A lower bound worked in full for HBeOH, (4e, 4o)

The model geometry is linear, with these bond lengths in Å: Be–O 1.39; Be–H1 1.33; O–H2 0.95. H is the Coulomb Hamiltonian of 4 electrons in the 4 natural orbitals of a ¹A₁ CASSCF/cc-pVDZ solution, with 5 inner orbitals (5 a₁) kept full.

Orbitals (C2v labels; outer means beyond the valence shells):
1 (b₁), 2 (b₂): O 2pπ
3 (b₁), 4 (b₂): partly outer O pπ

With E_pq = Σ_σ a†_pσ a_qσ, and leaving out the constant energy of the nuclei and inner orbitals, H = Σ h_pq E_pq + ½ Σ (pq|rs)(E_pq E_rs − δ_qr E_ps). The integrals below, rounded to whole millihartrees (mEh), define this finite model, whose lower bounds say nothing about the continuum. Those not related to them by permutation symmetry are zero.
h₁₁ = −2421, h₂₂ = −2421, h₃₃ = −1290, h₄₄ = −1290, h₁₃ = −557, h₂₄ = 557
(11|11) = 692, (22|22) = 692, (33|33) = 555, (44|44) = 555, (11|22) = 627, (11|33) = 599, (11|44) = 552, (22|33) = 552, (22|44) = 599, (33|44) = 509
(12|12) = 33, (13|13) = 160, (14|14) = 16, (23|23) = 16, (24|24) = 160, (34|34) = 23
(11|13) = 203, (11|24) = −181, (12|14) = −11, (12|23) = 11, (12|34) = −24, (13|22) = 181, (13|24) = −128, (13|33) = 169, (13|44) = 153, (14|23) = −16, (14|34) = 8, (22|24) = −203, (23|34) = −8, (24|33) = −153, (24|44) = −169

Enclose its lowest singlet energy E by a trial state and a certificate short enough to check.

Energy bounds are rounded outwards (lower ones down, upper ones up), and floors on eigenvalues and the certificate's constant are rounded down. Gaps come from the printed energies.

The determinant Φ with occupations |2200⟩ has E₀ = 2h₁₁ + 2h₂₂ + (11|11) + (22|22) + 4(11|22) − 2(12|12) = −5858. These orthogonal functions have its spin:
E₃₁E₄₂Φ, with squared norm 4 and coupling to Φ 4(13|24) − 2(14|23) = −480
E₃₁²Φ/2, with coupling to Φ (13|13) = 160, lies −2h₁₁ + 2h₃₃ − (11|11) + (33|33) − 4(11|22) + 4(22|33) + 2(12|12) − 2(23|23) = 1859 above it
E₄₂²Φ/2, with coupling to Φ (24|24) = 160
On Φ and these, H − E₀ has the lower triangle [0; −480, 8600; 160, −464, 1859; 160, −464, 0, 1859]. The coefficients 1, 0.05, −0.07, −0.07 give E ≤ −5858 − 46.5858/1.0198 ≤ −5903.68. Full CI, which is numerically exact, gives E ≤ −5905.316, so the correlation energy E₀ − E is 47.316 mEh.

On 4 electrons, H is a sum over pairs of K = (h + h′)/3 + v, where h and h′ act on the pair's two electrons and v is their repulsion. A singlet has on average 3 singlet and 3 triplet pairs. Each costs at least K's lowest eigenvalue for its spin (the D condition). The normalized pair 11 has 2×(−2421)/3 + 692 = −922.0, and 12 has (−2421 − 2421)/3 + 627 ± 33. Here are K's blocks, as rounded lower triangles, each with a floor on its eigenvalues that was proved by exact elimination.
Singlet 11, 13, 22, 24, 33, 44: [−922.0; 24.5, −478.0; 33.0, 15.6, −922.0; −15.6, −40.0, −24.5, −478.0; 160.0, −23.6, 16.0, −11.3, −305.0; 16.0, 11.3, 160.0, 23.6, 23.0, −305.0] ≥ −987.1
Singlet 12, 14, 23, 34: [−954.0; −6.3, −669.0; 6.3, −152.0, −669.0; −144.0, −24.7, 24.7, −328.0] ≥ −986.1
Triplet 12, 14, 23, 34: [−1020.0; 15.7, −701.0; 15.7, 104.0, −701.0; −112.0, −40.7, −40.7, −374.0] ≥ −1039.3
Triplet 13, 24: [−798.0; −8.0, −798.0] ≥ −806.0
So E ≥ −3×987.1 − 3×1039.3 = −6079.2, a gap of 367% of the correlation energy.

Holes give the Q condition. The full shell has the Fock elements F₁₁ = −2421 + 692 + 2×627 − 33 + 2×599 − 160 + 2×552 − 16 = 1618, F₂₂ = −2421 + 692 + 2×627 − 33 + 2×552 − 16 + 2×599 − 160 = 1618, F₃₃ = −1290 + 555 + 2×599 − 160 + 2×552 − 16 + 2×509 − 23 = 2386, F₄₄ = −1290 + 555 + 2×552 − 16 + 2×599 − 160 + 2×509 − 23 = 2386, F₁₃ = 464 and F₂₄ = −464, and the energy tr(h + F) = 586. Its 4 holes have −F for h and the same repulsion, and form 3 singlet and 3 triplet pairs.
Singlet 11, 13, 22, 24, 33, 44: [−386.7; 68.4, −575.7; 33.0, 15.6, −386.7; −15.6, −40.0, −68.4, −575.7; 160.0, 20.3, 16.0, −11.3, −1035.7; 16.0, 11.3, 160.0, −20.3, 23.0, −1035.7] ≥ −1089.7
Singlet 12, 14, 23, 34: [−418.7; −37.3, −766.7; 37.3, −152.0, −766.7; −144.0, 6.3, −6.3, −1058.7] ≥ −1089.7
Triplet 12, 14, 23, 34: [−484.7; −15.3, −798.7; −15.3, 104.0, −798.7; −112.0, −9.7, −9.7, −1104.7] ≥ −1125.1
Triplet 13, 24: [−895.7; −8.0, −895.7] ≥ −903.7
So E ≥ 586 − 3×1089.7 − 3×1125.1 = −6058.4, a gap of 324%.

Subtracting squares first does better. Let γ_pq = ⟨E_pq⟩ and Γ_pq,rs = Σ_στ ⟨a†_pσ a†_qτ a_sτ a_rσ⟩ = Γ_qp,sr = Γ_rs,pq in a real state, so that ⟨H⟩ = Σ h_pq γ_pq + ½ Σ (pr|qs) Γ_pq,rs. ‖B‖² is ⟨B†B⟩ summed over any spin components, P†_pq = a†_p↑a†_q↓ + a†_q↑a†_p↓ (one term if p = q), and σ_pq = a†_p σ a_q with Pauli's matrices.
s₁ = ‖E₂₄ − 0.99E₁₃ + 0.18E₄₂ − 0.18E₃₁‖² = 0.0324γ₁₁ + 0.0324γ₂₂ + 0.9801γ₃₃ + γ₄₄ + 1.0125Γ₁₃,₃₁ + 1.0324Γ₂₄,₄₂ + 0.3564Γ₁₁,₃₃ − 0.7164Γ₁₂,₃₄ − 2.0448Γ₁₄,₃₂ + 0.36Γ₂₂,₄₄
s₂ = ‖P†₂₂ + 0.48P†₁₁ + 0.1P†₄₄ + 0.06P†₃₃‖² = 1.244 − 0.2304γ₁₁ − γ₂₂ − 0.0036γ₃₃ − 0.01γ₄₄ + 0.1152Γ₁₁,₁₁ + 0.5Γ₂₂,₂₂ + 0.0018Γ₃₃,₃₃ + 0.005Γ₄₄,₄₄ + 0.48Γ₁₁,₂₂ + 0.0288Γ₁₁,₃₃ + 0.048Γ₁₁,₄₄ + 0.06Γ₂₂,₃₃ + 0.1Γ₂₂,₄₄ + 0.006Γ₃₃,₄₄
s₃ = ‖σ₂₂ + 0.74σ₂₄‖² = 3γ₂₂ + 1.6428γ₄₄ + 4.44γ₂₄ − 3Γ₂₂,₂₂ − 1.0952Γ₂₄,₂₄ − 0.5476Γ₂₄,₄₂ − 4.44Γ₂₂,₂₄
s₄ = ‖P†₁₁ + 0.66P†₁₃ − 0.35P†₂₄‖² = 2.1162 − 1.4356γ₁₁ − 0.1225γ₂₂ − 0.4356γ₃₃ − 0.1225γ₄₄ − 1.32γ₁₃ + 0.5Γ₁₁,₁₁ + 0.4356Γ₁₃,₁₃ + 0.4356Γ₁₃,₃₁ + 0.1225Γ₂₄,₂₄ + 0.1225Γ₂₄,₄₂ + 1.32Γ₁₁,₁₃ − 0.7Γ₁₁,₂₄ − 0.462Γ₁₃,₂₄ − 0.462Γ₁₃,₄₂
s₅ = ‖E₁₂ − 0.7E₃₄ − 0.26E₁₄ + 0.16E₂₃‖² = γ₂₂ + 0.0256γ₃₃ + 0.5576γ₄₄ − 0.52γ₂₄ + Γ₁₂,₂₁ + 0.0676Γ₁₄,₄₁ + 0.0256Γ₂₃,₃₂ + 0.49Γ₃₄,₄₃ − 0.52Γ₁₂,₄₁ + 0.32Γ₁₃,₂₂ − 0.0832Γ₁₃,₄₂ − 1.4Γ₁₄,₂₃ + 0.364Γ₁₄,₄₃ − 0.224Γ₂₄,₃₃
s₆ = ‖P†₁₁ − 0.48P†₂₂ + 0.08P†₃₃ − 0.02P†₄₄‖² = 1.2372 − γ₁₁ − 0.2304γ₂₂ − 0.0064γ₃₃ − 0.0004γ₄₄ + 0.5Γ₁₁,₁₁ + 0.1152Γ₂₂,₂₂ + 0.0032Γ₃₃,₃₃ + 0.0002Γ₄₄,₄₄ − 0.48Γ₁₁,₂₂ + 0.08Γ₁₁,₃₃ − 0.02Γ₁₁,₄₄ − 0.0384Γ₂₂,₃₃ + 0.0096Γ₂₂,₄₄ − 0.0016Γ₃₃,₄₄
s₇ = ‖E₂₁ − 0.71E₄₃ + 0.46E₂₃‖² = γ₁₁ + 0.7157γ₃₃ + 0.92γ₁₃ + Γ₁₂,₂₁ + 0.2116Γ₂₃,₃₂ + 0.5041Γ₃₄,₄₃ + 0.92Γ₁₂,₂₃ − 1.42Γ₁₄,₂₃ − 0.6532Γ₂₃,₃₄
s₈ = ‖E₁₃ + 0.99E₂₄ − 0.01E₃₁ − 0.01E₄₂‖² = 0.0001γ₁₁ + 0.0001γ₂₂ + γ₃₃ + 0.9801γ₄₄ + 1.0001Γ₁₃,₃₁ + 0.9802Γ₂₄,₄₂ − 0.02Γ₁₁,₃₃ − 0.0398Γ₁₂,₃₄ + 1.9802Γ₁₄,₃₂ − 0.0198Γ₂₂,₄₄
s₉ = ‖E₁₄ − 0.41E₂₃ + 0.25E₁₂ − 0.11E₃₄‖² = 0.0625γ₂₂ + 0.1681γ₃₃ + 1.0121γ₄₄ + 0.5γ₂₄ + 0.0625Γ₁₂,₂₁ + Γ₁₄,₄₁ + 0.1681Γ₂₃,₃₂ + 0.0121Γ₃₄,₄₃ + 0.5Γ₁₂,₄₁ − 0.205Γ₁₃,₂₂ − 0.82Γ₁₃,₄₂ − 0.055Γ₁₄,₂₃ − 0.22Γ₁₄,₄₃ + 0.0902Γ₂₄,₃₃
s₁₀ = ‖E₂₃ − 0.35E₂₁ + 0.15E₄₃‖² = 0.1225γ₁₁ + 1.0225γ₃₃ − 0.7γ₁₃ + 0.1225Γ₁₂,₂₁ + Γ₂₃,₃₂ + 0.0225Γ₃₄,₄₃ − 0.7Γ₁₂,₂₃ − 0.105Γ₁₄,₂₃ + 0.3Γ₂₃,₃₄

In ⟨H⟩ − 307s₁ − 202s₂ − 9.7s₃ − 32.2s₄ − 98s₅ − 136s₆ − 56.6s₇ − 102s₈ − 51s₉ − 37.5s₁₀, these coefficients change:
constant: −1.244×202 − 2.1162×32.2 − 1.2372×136 ≥ −487.69
γ₁₁: −2421 − 0.0324×307 + 0.2304×202 + 1.4356×32.2 + 136 − 56.6 − 0.0001×102 − 0.1225×37.5 ≈ −2263.38
γ₂₂: −2421 − 0.0324×307 + 202 − 3×9.7 + 0.1225×32.2 − 98 + 0.2304×136 − 0.0001×102 − 0.0625×51 ≈ −2323.97
γ₃₃: −1290 − 0.9801×307 + 0.0036×202 + 0.4356×32.2 − 0.0256×98 + 0.0064×136 − 0.7157×56.6 − 102 − 0.1681×51 − 1.0225×37.5 ≈ −1767.2
γ₄₄: −1290 − 307 + 0.01×202 − 1.6428×9.7 + 0.1225×32.2 − 0.5576×98 + 0.0004×136 − 0.9801×102 − 1.0121×51 ≈ −1813.15
γ₁₃: −1114 + 1.32×32.2 − 0.92×56.6 + 0.7×37.5 ≈ −1097.32
γ₂₄: 1114 − 4.44×9.7 + 0.52×98 − 0.5×51 ≈ 1096.39
Γ₁₁,₁₁: 346 − 0.1152×202 − 0.5×32.2 − 0.5×136 ≈ 238.63
Γ₁₂,₂₁: 33 − 98 − 56.6 − 0.0625×51 − 0.1225×37.5 ≈ −129.38
Γ₁₃,₁₃: 599 − 0.4356×32.2 ≈ 584.97
Γ₁₃,₃₁: 160 − 1.0125×307 − 0.4356×32.2 − 1.0001×102 ≈ −266.87
Γ₁₄,₄₁: 16 − 0.0676×98 − 51 ≈ −41.62
Γ₂₂,₂₂: 346 − 0.5×202 + 3×9.7 − 0.1152×136 ≈ 258.43
Γ₂₃,₃₂: 16 − 0.0256×98 − 0.2116×56.6 − 0.1681×51 − 37.5 ≈ −44.56
Γ₂₄,₂₄: 599 + 1.0952×9.7 − 0.1225×32.2 ≈ 605.68
Γ₂₄,₄₂: 160 − 1.0324×307 + 0.5476×9.7 − 0.1225×32.2 − 0.9802×102 ≈ −255.56
Γ₃₃,₃₃: 277.5 − 0.0018×202 − 0.0032×136 ≈ 276.7
Γ₃₄,₄₃: 23 − 0.49×98 − 0.5041×56.6 − 0.0121×51 − 0.0225×37.5 ≈ −55.01
Γ₄₄,₄₄: 277.5 − 0.005×202 − 0.0002×136 ≈ 276.46
Γ₁₁,₁₃: 406 − 1.32×32.2 ≈ 363.5
Γ₁₁,₂₂: 33 − 0.48×202 + 0.48×136 = 1.32
Γ₁₁,₂₄: −22 + 0.7×32.2 = 0.54
Γ₁₁,₃₃: 160 − 0.3564×307 − 0.0288×202 − 0.08×136 + 0.02×102 ≈ 35.93
Γ₁₁,₄₄: 16 − 0.048×202 + 0.02×136 ≈ 9.02
Γ₁₂,₂₃: 22 − 0.92×56.6 + 0.7×37.5 ≈ −3.82
Γ₁₂,₃₄: −256 + 0.7164×307 + 0.0398×102 ≈ −32.01
Γ₁₂,₄₁: −22 + 0.52×98 − 0.5×51 = 3.46
Γ₁₃,₂₂: 22 − 0.32×98 + 0.205×51 ≈ 1.1
Γ₁₃,₂₄: −48 + 0.462×32.2 ≈ −33.12
Γ₁₃,₄₂: −32 + 0.462×32.2 + 0.0832×98 + 0.82×51 = 32.85
Γ₁₄,₂₃: −48 + 1.4×98 + 1.42×56.6 + 0.055×51 + 0.105×37.5 ≈ 176.31
Γ₁₄,₃₂: −256 + 2.0448×307 − 1.9802×102 ≈ 169.77
Γ₁₄,₄₃: 16 − 0.364×98 + 0.22×51 ≈ −8.45
Γ₂₂,₂₄: −406 + 4.44×9.7 ≈ −362.93
Γ₂₂,₃₃: 16 − 0.06×202 + 0.0384×136 ≈ 9.1
Γ₂₂,₄₄: 160 − 0.36×307 − 0.1×202 − 0.0096×136 + 0.0198×102 ≈ 29.99
Γ₂₃,₃₄: −16 + 0.6532×56.6 − 0.3×37.5 ≈ 9.72
Γ₂₄,₃₃: −16 + 0.224×98 − 0.0902×51 ≈ 1.35
Γ₃₃,₄₄: 23 − 0.006×202 + 0.0016×136 ≈ 22.01
Sharing each, unrounded, among its equal moments gives new integrals, and a new K.
Singlet 11, 13, 22, 24, 33, 44: [−1031.66; −1.61, −1025.43; 1.32, 0.77, −1032.44; 0.38, −0.14, 1.79, −1028.92; 35.93, −19.64, 9.10, 0.96, −624.73; 9.02, 11.31, 29.99, 19.42, 22.01, −655.84] ≥ −1034.99
Singlet 12, 14, 23, 34: [−1031.50; 3.46, −848.47; −3.80, 173.04, −856.28; −32.00, −34.11, 34.59, −739.46] ≥ −1034.98
Triplet 12, 14, 23, 34: [−772.74; 0.00, −765.22; −0.02, 3.27, −767.16; 0.00, −25.66, −24.87, −629.44] ≥ −772.75
Triplet 13, 24: [−491.68; −32.99, −517.80] ≥ −540.23
So E ≥ −487.69 − 3×1034.99 − 3×772.75 = −5910.91, a gap of 12%, and with the short trial state −5910.91 ≤ E ≤ −5903.68.

What each square buys, with the weights optimized afresh each time:
square | E ≥ with those up to it | E ≥ with all but it
s₁ | −5996.5 | −6025.9
s₂ | −5968.2 | −5990.3
s₃ | −5944.4 | −5918.9
s₄ | −5942.9 | −5918.8
s₅ | −5929.2 | −5931.7
s₆ | −5918.1 | −5927.2
s₇ | −5914.0 | −5917.9
s₈ | −5912.1 | −5913.9
s₉ | −5911.8 | −5912.1
s₁₀ | −5910.8 | −5911.8

A semidefinite program over all squares of aa, a†a† and a†a (DQG) certifies −5905.913 (a gap of 1.3%, in 0.07 s). Adding T1 and T2′, the sums of two squares of cubic operators whose three-electron terms cancel, gives −5905.445 (a gap of 0.27%, in 0.2 s).